The Hartree–Fock weight in triplet Se₂, from energy moments

Se₂ has a bond of 2.19 Å along z. Ĥ is the Coulomb Hamiltonian of 12 electrons (56 more are frozen) in 8 orbitals: 7σg² 7σu² 8σg² 4πu⁴ 4πg² of Hartree–Fock (ROHF) in cc-pVTZ, and the virtual combination closest to the STO-3G space. Its rounded integrals define a finite-basis problem, not the continuum one. Energies are in mEh, with totals counted from E(ROHF) = −4799.782 Eh. The spin-averaged Fock levels are 7σg −985, 7σu −774, 8σg −464, 4πu −418, 4πg −184 and 8σu 209. Percentages are uncertified weights of vectors in excitations i → a of the ROHF determinant (only the largest are listed).

ψ is the lowest of 48 ³B₁g states (in D₂h), with energy E₀. Bound w = |⟨Φ|ψ⟩|², for the ROHF determinant Φ, from its Lanczos coefficients a_k (diagonal) and b_k, which encode its energy moments, and a sharp floor under the second level. Bounds are rounded outwards. Widths are taken from the printed bounds; other table entries, intermediate steps and diagnostics use unrounded values.

As exceptions, (V/D)², the share of the variance and the share of the slack come from the printed numbers.

The second ³B₁g level (85% 4πu² → 4πg²), rounded down, is β = 203. A verified Cholesky factorization of Ĥ − β plus a rank-one term proves that only ψ lies below it (this step needs the whole matrix, and is not timed below). So w is Φ's whole weight below 203. These are the heaviest excitations in ψ, each with the norm V and mean energy D of its part of ĤΦ, and the first-order weight (V/D)² (all uncertified):
excitation | coupling V | energy D | (V/D)² | weight in ψ
4πu² → 4πg² | 70 | 260 | 0.072 | 0.027
8σg 4πu → 4πg 8σu | 138 | 679 | 0.041 | 0.023
8σg² → 8σu² | 87 | 830 | 0.011 | 0.0057
8σg² 4πu² → 4πg² 8σu² | 0 | – | 0 | 0.0013
7σu → 8σu | 22 | 712 | 0.00095 | 0.0013

Their V² make up 79% of the variance, b₁² = 201.00². With a₁ = 0, Cantelli's inequality gives w ≥ 203²/(203² + 201.00²) ≈ 0.504. Next, a₂ = 994.59, so the Ritz values are 497.295 ∓ √(497.295² + 201.00²) = −39.08 and 1033.67. As E₀ is below the first, averaging (Ĥ − 1033.67)² in Φ gives w ≤ (201.00² + 1033.67²)/1072.75² ≈ 0.964 (Gauss). For the other side, the pivots of the Lanczos matrix minus β start from d₁ = −203, with d₂ = 994.59 − 203 + 201.00²/203 = 990.6. Closing the chain with a* = β + b₂²/d₂ = 203 + 434.94²/990.6 = 394.0 makes β an eigenvalue, with the levels −62.8, 203 and 1248.4 (Gauss–Radau) and the lowest eigenvector (1, −0.3125, 0.2975). No spectrum with these moments has less weight below β (Chebyshev–Markov–Stieltjes), so w ≥ 1/(1 + 0.3125² + 0.2975²) ≈ 0.843.

Repeating this for 7 steps (0.5 ms to find a_k and b_k), the lowest levels also enclose E₀ (Lehmann, Ritz). The last column uses the uncertified w = 0.93735:
k | a_k | b_k | d_k | a* | E₀ ≥ | E₀ ≤ | w ≥ | w ≤ | width/(1 − w)
1 | 0 | 201 | −203 | 4 | −199.1 | 0 | 0.504 | 1 | 7.9
2 | 995 | 435 | 991 | 394 | −62.9 | −39.0 | 0.843 | 0.964 | 1.9
3 | 1407 | 568 | 1013 | 521 | −48.7 | −44.4 | 0.920 | 0.950 | 0.48
4 | 1299 | 601 | 778 | 667 | −46.8 | −45.6 | 0.9346 | 0.9439 | 0.15
5 | 1138 | 559 | 471 | 865 | −46.48 | −46.15 | 0.9370 | 0.9406 | 0.057
6 | 1074 | 423 | 209 | 1060 | −46.446 | −46.383 | 0.93730 | 0.93817 | 0.014
7 | 1202 | 335 | 142 | 998 | −46.4430 | −46.4366 | 0.93733 | 0.93744 | 0.0018

At k = 3, 58% of the slack is in the lower bound, whose spectrum puts 0.041 at 203. The true second level has 0.013, and the heaviest excited levels have 0.013 at 204 (85% 4πu² → 4πg²), 0.022 at 601 (58% 8σg 4πu → 4πg 8σu) and 0.012 at 875 (34% 8σg² → 8σu²), uncertified. Lowering β to 78 or 3 would leave w ≥ 0.859 or 0.590. Knowing E₀ = −46.44 would give Eckart's w ≥ 203/249.44 ≈ 0.813, and Gordon's w ≤ 1/(1 + (46.44/201.00)²) ≈ 0.950, and then [0.922, 0.942] at k = 2, [0.9352, 0.9392] at k = 3 and [0.93707, 0.93786] at k = 4.

Varying Se–Se, with new orbitals each time:
Se–Se | b₁ | a₂ | b₂ | β | w ≥ (Cantelli) | w at k = 2 | w later | heaviest excitation
1.90 Å | 177 | 1217 | 494 | 350 | 0.795 | [0.938, 0.981] | [0.9668, 0.9696] at k = 4 | 1.3% 4πu² → 4πg²
2.19 Å | 201 | 995 | 435 | 203 | 0.504 | [0.843, 0.964] | [0.9370, 0.9406] at k = 5 | 2.7% 4πu² → 4πg²
2.60 Å | 229 | 782 | 392 | 61 | 0.066 | [0.509, 0.932] | [0.8646, 0.8665] at k = 7 | 6.5% 4πu² → 4πg²
3.00 Å | 251 | 671 | 380 | −32 | none | [0.097, 0.901] | [0.7353, 0.7374] at k = 9 | 13% 4πu² → 4πg²
3.50 Å | 274 | 608 | 379 | −111 | none | [0, 0.872] | [0.4542, 0.4589] at k = 11 | 20% 4πu² → 4πg²

So w falls at each step from 1.90 Å to 3.50 Å.